Raising a lower bound with cutting planes, one fixed square at a time: 6 electrons in 4 orbitals of CSe at 1.90 Å

CSe, with its nuclei 1.90 Å apart along z. We keep 6 electrons in 4 localized RHF/def2-TZVP orbitals, and freeze the other 34. Filled in the mean field: 1 = σ(C–Se), 2 = πx(C–Se), 3 = πy(C–Se). Empty: 4 = σ*(C–Se).

Let a_p and b_p remove an up and a down electron from orbital p, and E_pq = a_p†a_q + b_p†b_q. Then H = Σ h_pq E_pq + ½ Σ (pq|rs) (E_pq E_rs − δ_qr E_ps) is defined by these rounded integrals, with h_pq = h_qp and (pq|rs) = (qp|rs) = (rs|pq). Any others are set to zero. That can drop small repulsion integrals, apart from their mean field, which we add to h. With that and the rounding, this H is only a model of the active space. Energies are in millihartree.
h11 = −2826, h22 = −2166, h33 = −2166, h44 = −2016, h14 = −17
(11|11) = 608, (11|22) = 387, (11|33) = 387, (11|44) = 497, (22|22) = 374, (22|33) = 339, (22|44) = 360, (33|33) = 374, (33|44) = 360, (44|44) = 457
(12|12) = 35, (13|13) = 35, (14|14) = 122, (23|23) = 17, (24|24) = 19, (34|34) = 19
(11|14) = 68, (22|14) = −18, (33|14) = −18, (44|14) = 52
(12|24) = −10, (13|34) = −10

E₀ is the lowest energy of this finite-basis H for 6 electrons with total spin 0. ⟨H⟩ is linear in the moments γ_pq = ⟨E_pq⟩ and Γ(pq|rs) = ⟨E_pq E_rs⟩ − δ_qr γ_ps, the spin-free one- and two-electron reduced density matrices (RDMs). As H is real, we can take the state to be real, with γ_pq = γ_qp and Γ(pq|rs) = Γ(rs|pq) = Γ(qp|sr). Minimizing ⟨H⟩ over all values of the moments that meet a chosen set of necessary conditions is a semidefinite program, and gives a lower bound (the variational 2-RDM method, or bootstrap).

Our operators are the excitations E_pq, the triplet excitations M_pq = √6 b_p†a_q, the singlet pairs S_pq = b_q a_p + b_p a_q, the triplet pairs T_pq = √6 a_q a_p, the hole pairs S† and T†, and c_p = √2 a_p and c†. The square roots only clear fractions. Averaging a state over all directions of its spin leaves γ and Γ unchanged, so we always do so, for trial states too. Then γ and Γ determine the averages of our operators' products. Normal ordering gives
⟨E_pq†E_rs⟩ = δ_pr γ_qs + Γ(qp|rs)
⟨M_pq†M_rs⟩ = 3δ_pr γ_qs − Γ(qp|rs) − 2Γ(qs|rp)
⟨S_pq†S_rs⟩ = Γ(pr|qs) + Γ(ps|qr)
For holes, add 2δ_pq w_rs + 2δ_rs w_pq − δ_ps w_rq − δ_rq w_ps to each Γ(pq|rs), where w = δ − γ.

The N-representability conditions that we impose are:
- Sum rules, two for the number of electrons and one for the total spin: Σ γ_pp = 6, Σ_r Γ(pq|rr) = 5γ_pq and Σ_r Γ(pr|rq) = −γ_pq.
- Box bounds: 0 ≤ γ_pp ≤ 2, 0 ≤ Γ(pp|qq) ≤ 4, and any other γ is within ±1 and Γ within ±2.
- ⟨A†A⟩ ≥ 0 for each single operator A above.
- The square O†O has ⟨O†O⟩ ≥ 0 for every real combination O of the operators in a chosen basis, so that their moment matrix ⟨A†B⟩ is positive semidefinite. It has a block for each type of operator, and the constant 1 counts as type E. Complete blocks give the P (S, T), Q (S†, T†) and G (E, M) conditions. With only two holes, Q alone would already be exact.

This H is small enough to diagonalize, so we do that first. To make a trial state, we take the main kets of the exact lowest state, and optimize and round their amplitudes. This trial state, which we don't normalize, gives an upper bound. In its kets, pq creates the singlet pair a_p†b_q† + a_q†b_p†, and pp creates a_p†b_p†.
ψ = 100|11 22 33⟩ − 9|22 33 44⟩ − 2|11 22 44⟩ − 2|11 33 44⟩
Its energy is U ≈ −8693.858, and its correlation energy, counted from its first ket, is 11.9. The orbitals hold 1.98, 2.00, 2.00 and 0.02 electrons. By the gap we mean U minus the lower bound, and by a gain or loss a rise or fall of the lower bound. We also solve with complete blocks beforehand, and use that bound and E₀ to judge our progress and decide when to stop.

We start with these operators in the basis:
Complete blocks: S, T
The bound is then −8867.5.

Instead of enlarging the basis, we now add cutting planes: single conditions ⟨O†O⟩ ≥ 0, in which O has up to 4 terms with fixed coefficients. The most violated cut on a few operators is the lowest eigenvector of their moment matrix at the minimizer. We also try 1 − θ times that matrix plus θ times the trial state's, which favours an O that nearly annihilates ψ. The eigenvectors are scaled and rounded to integers.

If the square averages to −v at the minimizer and to s in ψ, then moving the minimizer a fraction v/(v + s) of the way to ψ satisfies the cut. So its gain has the ceiling gap × v/(v + s). At each step we search all the operators, in the basis or not, for small sets that give a violated cut, and shortlist up to ten by cheap estimates that use ψ. We make their cuts for θ = 0, 0.5, 0.8 and 0.95, and discard any that the minimizer satisfies. We try the rest by solving again, and keep the best. Those that we show or work through are picked afterwards: the winner, and a random sample that favours cuts from the same set. Choices are made before rounding, and ties or very near ties are broken arbitrarily. Gains, losses and computed bounds follow from the rounded gaps, so a very small gain or loss shows as zero. Moments, matrix entries, weights and other diagnostics are each rounded from unrounded values, so they can disagree in the last digits, or show as zero when small. Numbers are computed in floating point unless they are called proved. Proved bounds are rounded outwards, and the windows between them come from the printed numbers, as do percentages. By the minimizer we mean the optimal moments, taken near their analytic centre if they aren't unique.

The dual solution is a certificate: it writes ⟨H⟩ as the bound plus nonnegative terms, such as weighted squares. A term's slack is its value in ψ, so the slacks add up to the gap and show where the bound, or ψ, falls short. In a tight certificate, an operator's square can therefore have a large weight only if the operator nearly annihilates ψ. A certificate's split into squares isn't unique, so squares that we quote in different places can come from different splits.

Step 1. The gap is 173.6. We try 5 cuts, and show 4.
Slack in each block or other part of the certificate, leaving out any that rounds to zero: box bounds 1, single operators 6, S 167.
Terms with most slack, taking at most one from each block: the square of S11 + 0.79 S44 + 0.57 S14 + 0.37 S22 + … with weight 27 has 118.
The minimizer has Γ(12|12) = −1.92 (0.00 in ψ; coefficient 35 in ⟨H⟩, counting every term with this moment). For A = S11† and B = S22†,
⟨A†A⟩ = 4 − 4γ11 + 2Γ(11|11) = 0
⟨A†B⟩ = 2Γ(12|12) = −3.84, ⟨B†B⟩ = 4 − 4γ22 + 2Γ(22|22) = 0.09
In ψ, these entries are 0.03; 0.01, 0.00.
θ | O | ⟨O†O⟩ | in ψ | ceiling | gain
0 | A + B | −7.6 | 0.05 | 172 | 25.2
0.5 | E12 + E21 | −3.7 | 0.02 | 173 | 24.3
0 | M12 − M21 | −11 | 0.1 | 172 | 24.3
0 | S11† + S33† | −7.6 | 0.05 | 172 | 25.2
We keep the square of S11† + S22†. Since S22† puts an electron into the nearly full πx(C–Se), it nearly annihilates ψ, and its square averages to only 0.0016 there.

Step 2. The gap is 148.4. We try 5 cuts, and show 4.
The minimizer has Γ(11|14) = −0.45 (0.00 in ψ; coefficient 136 in ⟨H⟩) and Γ(11|44) = 0.41 (0.00 in ψ). For A = M11 and B = M14,
⟨A†A⟩ = 3γ11 − 3Γ(11|11) = 0
⟨A†B⟩ = 3γ14 − 3Γ(11|14) = 1.73, ⟨B†B⟩ = 3γ44 − 2Γ(11|44) − Γ(14|41) = 0
In ψ, these entries are 0; 0, 0.05.
θ | O | ⟨O†O⟩ | in ψ | ceiling | gain
0 | A − B | −3.5 | 0.05 | 146 | 62.7
0.5 | E13 + E31 | −3.7 | 0.02 | 148 | 42.7
0.5 | M13 − M31 | −11 | 0.1 | 147 | 42.7
0.95 | S11† + S14† | −2.3 | 0.03 | 146 | 62.7
We keep the square of M11 − M14. Since M14 puts an electron into the nearly full σ(C–Se), it nearly annihilates ψ, and its square averages to only 0.048 there.

Step 3. The gap is 85.7. We try 11 cuts, and show 4.
Terms with most slack: the square of S11 + 0.89 S44 + 0.87 S33 − 0.6 S14 + … with weight 11 has 76.
The minimizer has Γ(13|13) = −1.82 (0.00 in ψ; coefficient 35 in ⟨H⟩). For A = E13 and B = E31,
⟨A†A⟩ = γ33 + Γ(13|31) = 0
⟨A†B⟩ = Γ(13|13) = −1.82, ⟨B†B⟩ = γ11 + Γ(13|31) = 0
In ψ, these entries are 0.02; 0.00, 0.00.
θ | O | ⟨O†O⟩ | in ψ | ceiling | gain
0 | A + B | −3.6 | 0.02 | 85 | 34.7
0.5 | M13 − M31 | −11 | 0.1 | 85 | 34.7
0.8 | 8 M14 − M41 | −12 | 0.5 | 82 | 7.2
0 | 5 S11† + S44† | −3.4 | 1.2 | 63 | 3.6
We keep the square of E13 + E31.

Step 4. The gap is 51.0. We try 11 cuts, and show 5.
Terms with most slack: the square of S14 − 0.84 S44 − 0.83 S22 − 0.83 S33 + … with weight 6.2 has 34.
The minimizer has Γ(23|23) = −1.93 (0.00 in ψ; coefficient 17 in ⟨H⟩). For A = M23 and B = M32,
⟨A†A⟩ = 3γ33 − 2Γ(22|33) − Γ(23|32) = 0.16
⟨A†B⟩ = −3Γ(23|23) = 5.78, ⟨B†B⟩ = 3γ22 − 2Γ(22|33) − Γ(23|32) = 0.16
In ψ, these entries are 0.00; 0.00, 0.00.
θ | O | ⟨O†O⟩ | in ψ | ceiling | gain
0 | A − B | −11 | <0.1 | 51 | 23.1
0.95 | E23 + E32 | −3.7 | <0.01 | 51 | 21.9
0.8 | 7 M14 − 3 M11 − M41 | −18 | 0.8 | 49 | 13.6
0 | 4 S11† + S44† | −3.4 | 1.6 | 35 | 6.2
0 | S22† + S33† | −7.5 | 0.01 | 51 | 23.1
We keep the square of M23 − M32.

Step 5. The gap is 27.87. We try 20 cuts, and show 8.
Terms with most slack: the square of S44 − 0.42 S14 + 0.33 S11 + 0.11 S22 + … with weight 65 has 19.
The minimizer has γ14 = 0.29 (0.00 in ψ; coefficient −34 in ⟨H⟩) and Γ(14|14) = −0.53 (−0.18 in ψ; coefficient 122 in ⟨H⟩). For A = M14, B = M11 and C = M41,
⟨A†A⟩ = 3γ44 − 2Γ(11|44) − Γ(14|41) = 0
⟨A†B⟩ = 3γ14 − 3Γ(11|14) = 0, ⟨B†B⟩ = 3γ11 − 3Γ(11|11) = 0
⟨A†C⟩ = −3Γ(14|14) = 1.603, ⟨B†C⟩ = −3Γ(11|14) = −0.87, ⟨C†C⟩ = 3γ11 − 2Γ(11|44) − Γ(14|41) = 5.53
In ψ, these entries are 0.048; 0, 0; 0.535, 0, 5.95.
θ | O | ⟨O†O⟩ | in ψ | ceiling | gain
0 | 3A − 2B − C | −7.6 | 3.2 | 19.6 | 7.80
0.5 | 4A − 2B − C | −11 | 2.4 | 22.9 | 11.58
0.8 | 6A − 2B − C | −17 | 1.3 | 25.9 | 17.38
0.95 | 9A − 3B − C | −29 | 0.2 | 27.7 | 20.34
0.95 | 2 M34 + M13 | −1.2 | 0.06 | 26.5 | 0.34
0.8 | 7 M14 − M41 | −17 | 0.8 | 26.6 | 14.70
0.95 | 10 S11† + S44† | −18 | <0.1 | 27.9 | 19.79
0.5 | S14† − S22† − S33† | −1.4 | 0.01 | 27.7 | 5.32
We keep the square of 9 M14 − 3 M11 − M41. To see why M14 and M41 go together, note that M14|22 33 44⟩ = −M41|11 22 33⟩. These kets have amplitudes −9 and 100 in ψ, so they cancel in M14 − 0.09 M41. Its square averages to 0 in ψ, against 0.048 for M14 alone.

Step 6. The gap is 7.53. We try 10 cuts, and show 6.
Terms with most slack: the square of S14 − 0.48 S44 − 0.1 S22 − 0.1 S33 + … with weight 65 has 4.1; the square of S11† with weight 47 has 1.5.
The minimizer has Γ(12|42) = 0.13 (0.00 in ψ; coefficient −20 in ⟨H⟩) and Γ(13|43) = 0.13 (0.00 in ψ; coefficient −20 in ⟨H⟩). For A = S14†, B = S22† and C = S33†,
⟨A†A⟩ = 2 − γ11 − γ44 + Γ(11|44) + Γ(14|41) = 0
⟨A†B⟩ = 2Γ(12|42) = 0.26, ⟨B†B⟩ = 4 − 4γ22 + 2Γ(22|22) = 0.03
⟨A†C⟩ = 2Γ(13|43) = 0.25, ⟨B†C⟩ = 2Γ(23|23) = −0.03, ⟨C†C⟩ = 4 − 4γ33 + 2Γ(33|33) = 0.01
In ψ, these entries are 0; 0, 0.002; 0, 0.002, 0.00.
θ | O | ⟨O†O⟩ | in ψ | ceiling | gain
0 | A − B − C | −1.0 | 0.01 | 7.5 | 3.43
0.95 | 2A − B − C | −2.1 | 0.01 | 7.5 | 4.78
0 | M13 + M34 | −0.70 | 0.051 | 7.0 | 1.43
0.95 | 11 S11† + S44† | −6.9 | <0.01 | 7.5 | 2.55
0.95 | S14† − S22† | −0.48 | 0.002 | 7.5 | 1.65
0.95 | S14† − S33† | −0.49 | 0.002 | 7.5 | 1.63
We keep the square of 2 S14† − S22† − S33†.

Step 7. The gap is 2.752. We try 12 cuts, and show 6.
Slack by part: single operators 1.12, cuts 1.07, S 0.56.
Terms with most slack: the square of S11† with weight 29 has 0.9; the square of S44 + 0.46 S14 + 0.11 S11 + 0.03 S22 + … with weight 109 has 0.5; the square of E13 + E31 with weight 17 has 0.40.
The minimizer has Γ(13|13) = −0.020 (0.004 in ψ; coefficient 35 in ⟨H⟩) and Γ(33|33) = 1.980 (1.999 in ψ). For A = S11† and B = S33†,
⟨A†A⟩ = 4 − 4γ11 + 2Γ(11|11) = 0
⟨A†B⟩ = 2Γ(13|13) = −0.0407, ⟨B†B⟩ = 4 − 4γ33 + 2Γ(33|33) = 0
In ψ, these entries are 0.032; 0.0071, 0.0016.
θ | O | ⟨O†O⟩ | in ψ | ceiling | gain
0 | A + B | −0.081 | 0.048 | 1.73 | 0.619
0.5 | 2B + A | −0.16 | 0.067 | 1.94 | 0.509
0.5 | 2 M31 − M13 | −0.24 | 0.10 | 1.94 | 0.509
0 | M21 − M24 | −0.16 | 0.005 | 2.67 | 0.000
0.95 | 9 S11† + 7 S33† + S44† | −9.4 | 0.01 | 2.75 | 1.051
0.8 | 11 S11† + S44† | −3.8 | <0.01 | 2.75 | 1.114
We keep the square of 11 S11† + S44†. Note that S11†|22 33 44⟩ = S44†|11 22 33⟩. These kets have amplitudes −9 and 100 in ψ, so they cancel in S11† + 0.09 S44†. Its square averages to 0 in ψ, against 0.032 for S11† alone.

Step 8. The gap is 1.638. We try 19 cuts, and show 6.
The minimizer has Γ(11|14) = −0.04 (0.00 in ψ; coefficient 136 in ⟨H⟩). For A = M11, B = M14 and C = M41,
⟨A†A⟩ = 3γ11 − 3Γ(11|11) = 0.0062
⟨A†B⟩ = 3γ14 − 3Γ(11|14) = 0.029, ⟨B†B⟩ = 3γ44 − 2Γ(11|44) − Γ(14|41) = 0.0518
⟨A†C⟩ = −3Γ(11|14) = 0.125, ⟨B†C⟩ = −3Γ(14|14) = 0.521, ⟨C†C⟩ = 3γ11 − 2Γ(11|44) − Γ(14|41) = 5.94
In ψ, these entries are 0; 0, 0.04817; 0, 0.5352, 5.947.
θ | O | ⟨O†O⟩ | in ψ | ceiling | gain
0 | 14A − 13B + C | −4.7 | 0.17 | 1.58 | 0.484
0.5 | 12A − 12B + C | −3.6 | 0.04 | 1.62 | 0.537
0.8 | 11A − 11B + C | −2.8 | <0.01 | 1.64 | 0.586
0 | 2 M11 − M14 | −0.039 | 0.048 | 0.73 | 0.142
0.8 | 9 S22† + 8 S11† + S44† | −4.1 | 0.04 | 1.62 | 0.414
0 | 7 S11† + 7 S33† + S44† | −3.5 | 0.21 | 1.55 | 0.472
We keep the square of 11 M11 − 11 M14 + M41.

Step 9. The gap is 1.052. We try 15 cuts, and show 5.
Slack by part: cuts 0.84, S 0.21.
Terms with most slack: the square of E13 + E31 with weight 17 has 0.40; the square of S11† + S22† with weight 8.3 has 0.40.
The minimizer has Γ(12|12) = −0.011 (0.004 in ψ; coefficient 35 in ⟨H⟩). For A = S22† and B = S11†,
⟨A†A⟩ = 4 − 4γ22 + 2Γ(22|22) = 0.003494
⟨A†B⟩ = 2Γ(12|12) = −0.021488, ⟨B†B⟩ = 4 − 4γ11 + 2Γ(11|11) = 0.03948
In ψ, these entries are 0.0016; 0.0071, 0.032.
θ | O | ⟨O†O⟩ | in ψ | ceiling | gain
0 | 2A + B | −0.032 | 0.067 | 0.34 | 0.102
0.5 | 4A + B | −0.077 | 0.11 | 0.43 | 0.041
0 | 2 E31 + E13 | −0.016 | 0.034 | 0.34 | 0.102
0.95 | 9 S11† + 9 S22† + S44† | −5.2 | <0.01 | 1.05 | 0.471
0.95 | 9 S11† + 9 S33† + S44† | −5.2 | <0.01 | 1.05 | 0.471
We keep the square of 9 S11† + 9 S22† + S44†.

Step 10. The gap is 0.581. We try 11 cuts, and show 7.
The minimizer has Γ(13|13) = −0.009 (0.004 in ψ; coefficient 35 in ⟨H⟩). For A = E31 and B = E13,
⟨A†A⟩ = γ11 + Γ(13|31) = 0
⟨A†B⟩ = Γ(13|13) = −0.0088, ⟨B†B⟩ = γ33 + Γ(13|31) = 0.0176
In ψ, these entries are 0.0008; 0.0036, 0.016.
θ | O | ⟨O†O⟩ | in ψ | ceiling | gain
0 | 2A + B | −0.018 | 0.034 | 0.201 | 0.088
0.5 | 5A + B | −0.070 | 0.072 | 0.286 | 0.007
0 | 2 M31 − M13 | −0.053 | 0.10 | 0.201 | 0.088
0.8 | 2 M34 + M13 | −0.39 | 0.058 | 0.51 | 0.019
0.5 | 5 S33† + S11† | −0.14 | 0.14 | 0.291 | 0.007
0.95 | 2 S14† + S22† − S33† | −0.57 | 0 | 0.58 | 0.024
0.95 | S14† − S33† | −0.15 | 0.002 | 0.57 | 0.024
We keep the square of 2 E31 + E13.

Step 11. The gap is 0.493. We try 9 cuts, and show 7.
Terms with most slack: the square of E31 + 0.5 E13 with weight 33 has 0.28; the square of S44 + 0.29 S14 + 0.09 S11 + 0.03 S33 + … with weight 152 has 0.14.
The minimizer has Γ(12|42) = −0.032 (0.000 in ψ; coefficient −20 in ⟨H⟩). For A = E12 and B = E24,
⟨A†A⟩ = γ22 + Γ(12|21) = 0.016
⟨A†B⟩ = Γ(12|42) = −0.0315, ⟨B†B⟩ = γ44 + Γ(24|42) = 0
In ψ, these entries are 0.016; 0, 0.0008.
θ | O | ⟨O†O⟩ | in ψ | ceiling | gain
0 | A + B | −0.047 | 0.017 | 0.36 | 0.012
0.5 | 2B + A | −0.11 | 0.019 | 0.42 | 0.015
0.95 | 6B + A | −0.36 | 0.045 | 0.44 | 0.017
0 | M12 − M24 | −0.14 | 0.051 | 0.36 | 0.012
0 | S14† + S22† | −0.13 | 0.002 | 0.49 | 0.019
0.5 | 2 S14† + S22† − S33† | −0.49 | 0 | 0.49 | 0.018
0 | S14† − S33† | −0.12 | 0.002 | 0.48 | 0.017
We keep the square of S14† + S22†.

Steps 12 and 13, showing only what we keep:
step | gap | θ | O | ⟨O†O⟩ | in ψ | ceiling | gain
12 | 0.474 | 0.8 | 9 S11† + 9 S33† + S44† | −3.7 | <0.01 | 0.47 | 0.347
13 | 0.127 | 0.95 | 40 S14† + S11† | −0.67 | 0.032 | 0.121 | 0.050

With 13 cuts, the bound is −8693.935 and the gap is 0.077. We stop here, because our limited search finds no candidate that gains much, though a wider one might. These are the cuts' weights in the final certificate, and what each is now worth:
step | gain when added | weight now | loss if removed now
1 | 25.2 | 0 | 0.000
2 | 62.7 | 0 | 0.000
3 | 34.7 | 0 | 0.000
4 | 23.1 | 0.80 | 0.449
5 | 20.34 | 0 | 0.000
6 | 4.78 | 3.0 | 3.02
7 | 1.114 | 0.85 | 1.238
8 | 0.586 | 0.25 | 0.421
9 | 0.471 | 0.10 | 0.503
10 | 0.088 | 0 | 0.000
11 | 0.019 | 0 | 0.000
12 | 0.347 | 0.10 | 0.368
13 | 0.050 | 0.076 | 0.050
Putting the cuts' terms into the basis instead (12 more operators), so that the solver can choose the coefficients, leaves a gap of 0.025.

For comparison, we can always take the most violated cut that we find, with θ = 0. To offset the factors √6, we divide the violations in blocks M, T and T† by 3 before comparing them. That gives these cuts and gaps: S11† + S22† → 148.4; S11† + S33† → 104.9; S22† + S33† → 79.3; S11† + S14† → 27.87; S14† − S22† − S33† → 22.55; S22† − S33† → 20.81; 3 S11† + 2 S14† + S44† → 12.12; 6 S11† + S44† → 6.88; 6 S11† + 6 S14† + S44† → 4.99; 9 S11† + 3 S22† + S44† → 4.25. After as many cuts, the search above had 0.493.

Completing every block, which gives all of P, Q and G, would leave a gap of 0.002. Adding the T1 and T2 conditions as well, ⟨O†O + OO†⟩ ≥ 0 for every cubic O, would leave 0.002.

A search for a short proof in small whole numbers finds none that is good enough. But the sum-of-squares certificate for the conditions that we chose, rounded to rational numbers and verified in exact arithmetic, proves E₀ ≥ −8693.935.

With the trial state, we have proved −8693.935 ≤ E₀ ≤ −8693.857, a window of 0.078, or 0.66% of ψ's correlation energy. Our earlier diagonalization gave E₀ ≈ −8693.860, so the lower bound is off by 0.075 and the upper by 0.003.